Weighted cluster bounds for the spinless t–V model on a chain with four-rings and five sites per cell at n = 1/2

Spinless fermions move on an infinite one-dimensional lattice with sites A, B, C, D and E in each cell. Each cell's bonds, with the far end's cell offset in brackets, are of four types:
  α: A–B, A–D
  β: A–C, A–E(1)
  γ: B–E, D–E, B–C(1), D–C(1)
  δ: C–E
Coordination numbers are 4 for A, C and E, and 3 for B and D.

  H = Σ_bonds [−t T_ij + V q_i q_j],

with T_ij = c†_i c_j + h.c. and q_i = n_i − ½. Here t = 1 and V = 2. There are n = 1/2 fermions per site, or 5/2 per cell, and e is the ground-state energy per site. How well do clusters of 2 to 14 sites bound e from below?

Bounds are rounded outwards (lower ones down, upper ones up). Unless stated otherwise, gaps and percentages come from the printed numbers.

Single bonds. First write H as a sum of two-site operators h.
  α, 2 per cell (1 = A, 2 = B): h = −T_12 + 2 q_1 q_2. With N = 0 to 2 fermions the lowest levels are 0.5, −1.5 and 0.5.
  β, 2 per cell (1 = A, 2 = C): the same h as α.
  γ, 4 per cell (1 = B, 2 = E): the same h as α.
  δ, 1 per cell (1 = C, 2 = E): the same h as α.
The minima add, so e ≥ [2 × (−1.5) + 2 × (−1.5) + 4 × (−1.5) − 1.5]/5 = −2.7000.

Upper bounds come from trial states. Uncorrelated sites, filled at random, have energy 0. A Hartree–Fock state in a doubled cell (densities that differ by up to 0.86 on equivalent sites) gives e ≤ −1.17766. Matrix-product states of bond dimension 16 and 40 give e ≤ −1.17904 and −1.17905. A gap is the distance from a lower bound to −1.17905, relative to the energy 1.17905 gained over the uncorrelated sites.

Anderson's clusters. Averaging a ground state over the lattice's symmetries keeps its energy and gives equivalent terms equal means. The equivalent sites are B ~ D and C ~ E. So if a cluster operator h has the same total coefficient, for each type of term, as one cell of H, then 5e = ⟨h⟩, which is at least the lowest level λ of h over all sectors of particle number. Particle–hole symmetry makes a chemical potential unnecessary. A cluster's means refer to the lowest state of h, or to a mixture if there are several. Several clusters (I, II, …) may share h, and then their λ add. In equal sharing, each of them counts once for every symmetric copy that it has per cell. The table gives the lower bound on e when each total is shared equally, and when the shares are optimized. Sites are named by position, so B1 is site B of cell 1.
row | sites | shape | bonds | largest sector | equal weights | optimized | gap | seconds
(a) | A0 B0 E0; A0 C0 E0 | path; path | 1α 1γ; 1β 1δ | 3 | −1.93924 | −1.93924 | 64% | <0.1
(b) | A0 B0 C0 E0 | 4-ring | 1α 1β 1γ 1δ | 6 | −1.84854 | −1.84854 | 57% | <0.1
(c) | A0 B0 C0 D0 E0 | three 4-rings | 2α 1β 2γ 1δ | 10 | −1.46602 | −1.46602 | 24% | <0.1
(d) | A0 B0 C0 E0 C1 | 4-ring, one dangling site | 1α 1β 2γ 1δ | 10 | −1.50056 | −1.49713 | 27% | <0.1
(e) | A0 B0 C0 D0 E0 C1 | five 4-rings | 2α 1β 4γ 1δ | 20 | −1.35737 | −1.35161 | 15% | <0.1
(f) | A0 B0 C0 D0 E0 C1 E1 | seven 4-rings | 2α 2β 4γ 2δ | 35 | −1.25414 | −1.25414 | 6.4% | <0.1
(g) | A0 B0 D0 A1 B1 C1 D1 E1 | six 4-rings | 4α 2β 4γ 1δ | 70 | −1.26100 | −1.26100 | 7.0% | <0.1
(h) | A0 B0 C0 D0 E0 A1 C1 E1 | seven 4-rings, one dangling site | 2α 3β 4γ 2δ | 70 | −1.23444 | −1.22082 | 3.5% | 0.1
(i) | A0 B0 D0 E0 A1 B1 C1 D1 E1 | eight 4-rings | 4α 2β 6γ 1δ | 126 | −1.25323 | −1.21448 | 3.0% | 0.2
(j) | A0 A1 B1 C1 D1 E1 A2 C2 E2 | seven 4-rings, two dangling sites | 2α 4β 4γ 2δ | 126 | −1.21873 | −1.21639 | 3.2% | <0.1
(k) | A0 B0 D0 E0 A1 B1 C1 D1 E1 C2 | ten 4-rings | 4α 2β 8γ 1δ | 252 | −1.26575 | −1.21135 | 2.7% | 0.1
(l) | A0 B0 C0 D0 E0 A1 B1 C1 D1 E1 C2 E2 | 14 4-rings | 4α 4β 8γ 3δ | 924 | −1.21778 | −1.18309 | 0.34% | 0.6
(m) | A0 B0 D0 E0 A1 B1 C1 D1 E1 A2 B2 C2 D2 E2 | 15 4-rings | 6α 4β 10γ 2δ | 3432 | −1.21878 | −1.18200 | 0.25% | 4
(n) | A0 A1 B1 C1 D1 E1 A2 B2 C2 D2 E2 A3 C3 E3 | 14 4-rings, two dangling sites | 4α 6β 8γ 3δ | 3432 | −1.21097 | −1.18174 | 0.23% | 3
With equal weights (g), (i), (k) and (m) each lose to some smaller cluster. Optimized, (l) with 12 sites beats every equal-weight row. At equal size, optimized (n) beats (m) despite having fewer bonds.

Number the sites as listed, from 1. Row (d) has bonds α 12, β 13, γ 24 25, δ 34. Its optimized weights round to
  h = −2 T_12 − 2 T_13 − 2.4 T_24 − 1.6 T_25 − T_34 + 4 q_1 q_2 + 4 q_1 q_3 + 3.2 q_2 q_4 + 4.8 q_2 q_5 + 2 q_3 q_4.
With 0, 1, 2, … fermions the lowest levels are about 4.50, −4.10, −7.486, −7.486, −4.10, 4.50. The proved minimum gives e ≥ −7.48563/5 ≥ −1.49713.

Row (e) has bonds α 12 14, β 13, γ 25 26 45 46, δ 35. Its optimized weights round to
  h = −2(T_12 + T_14)/2 − 2 T_13 − 2.29(T_25 + T_45)/2 − 1.71(T_26 + T_46)/2 − T_35 + 4(q_1 q_2 + q_1 q_4)/2 + 4 q_1 q_3 + 8.69(q_2 q_5 + q_4 q_5)/2 − 0.69(q_2 q_6 + q_4 q_6)/2 + 2 q_3 q_5.
The levels are about 4.50, −2.55, −6.716, −6.758, −6.716, −2.55, 4.50. The proved minimum gives e ≥ −6.75805/5 = −1.35161.

Row (i) has bonds α 12 13 56 58, β 19 57, γ 24 27 34 37 69 89, δ 79. In its certificate, h is the sum over rows of the coefficient times the average of the operators.
operators | equal share | mean at equal shares (uncertified) | optimized coefficient, rounded
T_ij on α bonds, total −2:
  T_12, T_13 | 1/2 | 0.20 | −1.57
  T_56, T_58 | 1/2 | 0.29 | −0.43
T_ij on β bonds, total −2:
  T_19 | 1/2 | 0.48 | −0.8
  T_57 | 1/2 | 0.46 | −1.2
T_ij on γ bonds, total −4:
  T_24, T_34 | 1/3 | 0.47 | −1.12
  T_27, T_37 | 1/3 | 0.22 | −2.07
  T_69, T_89 | 1/3 | 0.28 | −0.81
q_i q_j on α bonds, total 4:
  q_1 q_2, q_1 q_3 | 1/2 | −0.17 | 4
  q_5 q_6, q_5 q_8 | 1/2 | −0.19 | 0
q_i q_j on β bonds, total 4:
  q_1 q_9 | 1/2 | −0.20 | 2.21
  q_5 q_7 | 1/2 | −0.20 | 1.79
q_i q_j on γ bonds, total 8:
  q_2 q_4, q_3 q_4 | 1/3 | −0.20 | −0.32
  q_2 q_7, q_3 q_7 | 1/3 | −0.17 | 8.32
  q_6 q_9, q_8 q_9 | 1/3 | −0.18 | 0
The terms that leave no choice add −T_79 + 2 q_7 q_9.
The levels are about 4.50, −2.61, −5.83, −6.072, −6.072, −6.072, −6.072, −5.83, −2.61, 4.50. The proved minimum gives e ≥ −6.07240/5 = −1.21448. Equal weights let ⟨T_24⟩ exceed ⟨T_27⟩ by 0.25, and the optimum brings both to about 0.30.

Reweighting (i) gains 0.03875, or 52% of its gap at equal weights. By the unrounded bounds of separate runs, reweighting only q_i q_j gives 56% of that gain and only T_ij gives 35%.

The gap 0.03543 of (i) splits among the terms of H by the difference of their uncertified means:
term | coefficient per site | mean in the bound | in the best trial state | part of the gap
T_ij on α bonds | −0.4 | 0.2615 | 0.2597 | 0.001
T_ij on β bonds | −0.4 | 0.4200 | 0.2581 | 0.065
T_ij on γ bonds | −0.8 | 0.3008 | 0.2821 | 0.015
T_ij on δ bonds | −0.2 | 0.1781 | 0.2116 | −0.007
q_i q_j on α bonds | 0.8 | −0.1867 | −0.1967 | −0.008
q_i q_j on β bonds | 0.8 | −0.1980 | −0.1916 | 0.005
q_i q_j on γ bonds | 1.6 | −0.1845 | −0.1993 | −0.024
q_i q_j on δ bonds | 0.4 | −0.1566 | −0.1861 | −0.012

Result: −1.18174 ≤ e ≤ −1.17905, a gap of 0.23%. The lower bound comes from row (n), by a separate certificate that is not shown.